The 4pσ level of C⁵⁺ beside an antiproton at R = 6 bohr

An electron in ℝ³ has H = −½Δ − 6/r_A + 1/r_B in atomic units, with A and B fixed 6 apart. In ξ = (r_A+r_B)/6 and η = (r_B−r_A)/6, 4pσ has axial angular momentum m = 0, 2 nodes in ξ and one node in η. We enclose the 4pσ eigenvalue E.

Bounds are rounded outwards (lower ones down, upper ones up). Gaps and percentages come from the printed numbers, unless stated otherwise.

At R = 0 the level is the 4p state of charge 5, at −25/32. At large R, 4pσ becomes A's n = 4 parabolic state with n₁ = 2, n₂ = 1, at −9/8. The multipole series −9/8 + 1/R − 1/R² − 2/R³ estimates −0.9954, without proof.

With E = −(1/18)p², 2r_Ar_B(H−E) splits into
X = −∂(ξ²−1)∂ + p²(ξ²−1) − 30ξ on ξ > 1 and Y = −∂(1−η²)∂ + p²(1−η²) − 42η on |η| < 1.
Let α be X's third eigenvalue, and β Y's second. Both grow with p, and they cancel at the p of 4pσ. So any p and λ with α ≥ λ ≥ −β prove E ≥ −(1/18)p², and the reverse inequalities prove the reverse.

For a lower bound take p = 4.25 and λ = 8, and put ν = 30/2p = 60/17 and x = 8.5(ξ−1). Expand in Laguerre functions, f = e^(−x/2) Σ cₖLₖ(x). X is the diagonal 17(k+1/2) − ν(ν−1) − 30, plus D†D with D = x d/dx + x/2 − 43/17. D†D is a sum of squares that link neighbouring k. Dropping the squares that reach k ≥ 4 can only lower X − 8. It leaves a diagonal tail ≥ 29.5 and this form, exact in the proof and rounded here:
−38.43c₀² − 21.43c₁² − 4.427c₂² + 12.57c₃² + (2.529c₀ + c₁)² + (1.529c₁ + 2c₂)² + (0.5294c₂ + 3c₃)².
Gaussian elimination, here and below on the exact form, gives the pivots −32.0 (c₀), −17.9 (c₁), 0.376 (c₂), 14.9 (c₃). Each negative one counts an eigenvalue under λ, and with 2 negative pivots, α ≥ 8.

On series Σ (2l+1)uₗPₗ(η) of Legendre polynomials, Y + 8 has the form Σ [(2l+1)(l²+l−34)uₗ² + 42(l+1)(uₗ−uₗ₊₁)² + 18.0625(l+1)(l+2)(uₗ−uₗ₊₂)²/(2l+3)]. Dropping the squares that reach l ≥ 9 leaves a tail ≥ 56 and this symmetric 9×9 band matrix:
l | diagonal | to l+1 | to l+2 | pivot
0 | 20.04 | −42 | −12.04 | 20.0
1 | 51.68 | −84 | −21.68 | −36.3
2 | 113.0 | −126 | −30.96 | 434
3 | 201.8 | −168 | −40.14 | 206
4 | 332.2 | −210 | −49.26 | 186
5 | 516.5 | −252 | −58.36 | 190
6 | 766.7 | −294 | −67.43 | 226
7 | 1018 | −336 | – | 322
8 | 1049 | – | – | 392
With one negative pivot, β ≥ −8 and E ≥ −(1/18)(4.25)² ≥ −1.004.

For an upper bound keep every square, but set the coefficients with k ≥ 4 or l ≥ 9 to zero, which can only raise α and β. At p = 4.2, λ = 7.8 and ν = 25/7, X − 7.8 gives
−38.58c₀² − 21.78c₁² − 4.984c₂² + 11.82c₃² + (2.571c₀ + c₁)² + (1.571c₁ + 2c₂)² + (0.5714c₂ + 3c₃)² + (−0.4286c₃)²,
with pivots −32.0 (c₀), −18.1 (c₁), −0.112 (c₂), 47.3 (c₃), so α < 7.8. Y + 7.8 gives Σ [(2l+1)(l²+l−34.2)uₗ² + 42(l+1)(uₗ−uₗ₊₁)² + 17.64(l+1)(l+2)(uₗ−uₗ₊₂)²/(2l+3)]:
l | diagonal | to l+1 | to l+2 | pivot
0 | 19.56 | −42 | −11.76 | 19.6
1 | 50.57 | −84 | −21.17 | −39.6
2 | 111 | −126 | −30.24 | 405
3 | 199.0 | −168 | −39.2 | 199
4 | 328.5 | −210 | −48.11 | 176
5 | 512.0 | −252 | −56.99 | 165
6 | 761.4 | −294 | −65.86 | 134
7 | 1089 | −336 | – | −151
8 | 1506 | – | – | 3370
With 2 negative pivots, β < −7.8 and E < −0.980.

Keeping N Laguerre and L Legendre terms, and tuning p, gives these bounds on E. The spreads are the distances between the two bounds on α, and on β, at the true p.
N | L | α spread | β spread | lower | upper | gap/(−E) | time
0 | 0 | – | – | −2.90 | none | – | 6 ms
4 | 3 | 0.001 | 49 | −1.98 | −0.50 | 149% | 8 ms
4 | 5 | 0.001 | 11 | −1.14 | −0.85 | 29% | 8 ms
4 | 7 | 0.001 | 3 | −1.053 | −0.976 | 7.8% | 8 ms
4 | 9 | 0.001 | 0.1 | −0.9934 | −0.9904 | 0.30% | 8 ms
4 | 11 | 0.001 | 0.001 | −0.990918 | −0.990854 | 0.0065% | 9 ms
5 | 13 | 2×10⁻⁵ | 5×10⁻⁶ | −0.99086918 | −0.99086853 | 6.6×10⁻⁵% | 9 ms
6 | 15 | 5×10⁻⁷ | 1×10⁻⁸ | −0.990868715 | −0.990868701 | 1.4×10⁻⁶% | 9 ms
The first row, with no squares, solves 10p + 15/p − 225/p² = 70. With long cuts but one whole group of squares omitted, the bound is −2.03 without 42(1−η) (105% too low), −1.30 without p²(1−η²) (31% too low) and −1.12 without D†D (13% too low). The estimate −0.9954 was 0.46% too low.

Uncertified, the eigenfunctions of X and Y for 4pσ have ⟨ξ⟩ = 1.560, ⟨ξ²⟩ = 2.644, ⟨η⟩ = 0.734 and ⟨η²⟩ = 0.574. So ⟨1/r_A⟩ = (1/3)(1.560 + 0.734)/(2.644 − 0.574) = 0.369, ⟨1/r_B⟩ = (1/3)(1.560 − 0.734)/(2.644 − 0.574) = 0.133. Their unrounded values give ⟨−½Δ⟩ = 1.09 and, by the virial theorem, dE/dR = −0.017.

Stretching the pair in 4pσ, cuts that reach a gap of 0.01% before rounding give:
R | p | N | L | E
3 | 2.0 | 5 | 9 | [−0.91430, −0.91427]
6 | 4.2 | 4 | 11 | [−0.99092, −0.99085]
10 | 7.2 | 4 | 13 | [−1.0365, −1.0364]
15 | 11 | 4 | 16 | [−1.0633, −1.0632]
25 | 18 | 4 | 19 | [−1.0869, −1.0866]
50 | 37 | 4 | 27 | [−1.1055, −1.1054]